Local-energy lower bounds in the ³Pᵉ sector of charges −1, −1, +3 with masses 1, 1, 1

Particles 1, 2 and 3 have charges −1, −1, +3 and masses 1, 1, 1, and move in continuous space. The first two are identical, with spin ½. With ħ = 1,
H = p₁²/2 + p₂²/2 + p₃²/2 − 3/r₁ − 3/r₂ + 1/r₁₂,
where r₁ and r₂ are measured from particle 3 and p₃ = −p₁ − p₂.
The ³Pᵉ sector has L = 1, even parity and antisymmetry in the positions of 1 and 2. It has no s orbitals, so its continuum starts at E∞ = −0.5625, the 2p energy of the pair (1, 3), whose reduced mass is 0.5. Bound the bottom E₁ of its spectrum from below without knowing any higher level, with gaps relative to the binding energy B = E∞ − E₁.

Bounds and the final range are rounded outwards (lower ends down, upper ends up). Gaps come from the printed numbers.

Barta's inequality. Every function of the sector with L_z = 1 is A times a function of r₁, r₂, r₁₂, with wⱼ = xⱼ + iyⱼ and A = w₁z₂ − z₁w₂. Take φ = N exp(−S) with N = A, which needn't be normalizable. Writing ψ = φf gives ⟨H⟩ = ∫ |φ|² Σᵢ|∇ᵢf|²/(2mᵢ) + ⟨Hφ/φ⟩, so E₁ is at least the infimum of the local energy Hφ/φ = V + Σᵢ(ΔᵢS − |∇ᵢS|² + 2∇ᵢS·∇ᵢN/N)/(2mᵢ), as the kinetic energy annihilates N. The poles of the potential V cancel if S's slope in each distance is exactly that pair's reduced mass times its attraction, divided by 1 plus the order of N's zero where that pair meets, here 0.5 × 3/2 and −0.5 × 1/2. That gives S₀ = 0.75r₁ + 0.75r₂ − 0.25r₁₂ and, with θᵢ the angle at particle i,
Hφ/φ = −1.1875 + 0.1875 cos θ₁ + 0.1875 cos θ₂ − 0.5625 cos θ₃.
This is least on a straight line, since a stationary triangle would need all three cosines' coefficients to share a strict sign. With particle 1, 2 or 3 in the middle it is −1.75, −1.75 or −0.25, so E₁ ≥ −1.75. Dropping the repulsion and p₃² gives −2.25, which is worse. From above, 154 Hylleraas terms give E₁ ≤ −0.923194, which sets the scale B ≈ 0.3607.

Cubic corrections. Take S = S₀ + P/(ℓ² + r₁² + r₂²) with ℓ = 4, where the cubic P leaves those slopes unchanged wherever two particles meet. Hφ/φ is concave in P, so the best P solves a convex problem. Its terms were dropped one at a time, always the one least missed on a sample of triangles. The table admits them in the reverse order, and gives the best bound so far:
term added | E₁ ≥ | gap/B
r₁₂² | −1.75 | 2.3
(r₁³ + r₂³) | −1.423 | 1.4
(r₁ + r₂)(r₁r₂ − r₁₂²) | −1.327 | 1.1
[r₁r₂(r₁ + r₂ − r₁₂) + r₁₂(r₁² + r₂²)/2] | −1.294 | 1.0
r₁₂³ | −1.124 | 0.56
(r₁² + r₂²) | −1.077 | 0.43
With all the terms, ℓ = 2 gives −1.121, ℓ = 9 gives −1.123 and ℓ = 20 gives −1.295.

Certificates. Clearing denominators turns Hφ/φ − E into a polynomial of degree 11, and its Bernstein coefficients are checked to be nonnegative on boxes of size and shape that cover all triangles, however large. With P's coefficients rounded, which can cost a little,
P = 1.2r₁₂² − 0.29(r₁³ + r₂³) proves E₁ ≥ −1.427;
P = 1.13r₁₂² − 0.407(r₁³ + r₂³) − 0.241r₁₂³ − 0.365(r₁ + r₂)(r₁r₂ − r₁₂²) + 0.461[r₁r₂(r₁ + r₂ − r₁₂) + r₁₂(r₁² + r₂²)/2] proves E₁ ≥ −1.127;
P = 0.999(r₁² + r₂²) + 1.03r₁₂² − 0.364(r₁³ + r₂³) − 0.144r₁₂³ − 0.25(r₁ + r₂)(r₁r₂ − r₁₂²) + 0.276[r₁r₂(r₁ + r₂ − r₁₂) + r₁₂(r₁² + r₂²)/2] proves E₁ ≥ −1.078. On a few triangles, the local energy of S₀ compares as follows with that for the last P, whose three parts use the unrounded slopes:
r₁, r₂, r₁₂ | Hφ/φ for S₀ | S's three slopes | V | terms linear in S | quadratic term | Hφ/φ
1, 2, 2 | −1.12 | 0.788, 0.739, 0.0133 | −4.00 | 4.61 | −1.32 | −0.71
2, 3, 4 | −0.75 | 0.719, 0.602, 0.145 | −2.25 | 2.20 | −0.94 | −0.99
2, 10, 10 | −1.04 | 0.776, 0.283, 0.135 | −1.70 | 1.71 | −0.77 | −0.76
3, 4, 5 | −0.93 | 0.636, 0.506, 0.168 | −1.55 | 1.32 | −0.82 | −1.05
4, 5, 1 | −1.75 | 0.662, 0.542, −0.140 | −0.350 | 0.554 | −1.127 | −0.923
6, 8, 10 | −0.93 | 0.569, 0.380, 0.163 | −0.775 | 0.543 | −0.600 | −0.832

What holds the cubic bound down at ℓ = 4. The dual optimum (uncertified) is a distribution over the triangles where Hφ/φ is least, here with r₁ ≤ r₂. Each row merges nearby triangles and shows the heaviest:
weight | r₁, r₂, r₁₂
64% | 3.07, 3.07, 4.40
15% | infinitely large, as 1.00 : 1.00 : ≈ 0 (flat)
11% | 2.07, 2.07, ≈ 0 (flat)
9% | ≈ 0, 3.40, 3.40 (flat)
1% | infinitely large, as ≈ 0 : 1.00 : 1.00 (flat)
< 1% | all others

Higher degrees. Take S = S₀ + P/(ℓ² + r₁² + r₂²)ⁿ, with P of degree 2n + 1 and ℓ from a coarse scan:
n | coefficients | ℓ | E₁ ≥ | gap/B | seconds
1 | 6 | 4 | −1.077 | 0.43 | 0.3
2 | 23 | 4 | −0.939 | 0.044 | 2
3 | 55 | 3 | −0.92548 | 0.0063 | 6
4 | 106 | 3 | −0.923535 | 9.5e-4 | 40
So −0.923535 ≤ E₁ ≤ −0.923194. The binding energy lies between 0.360694 and 0.361035.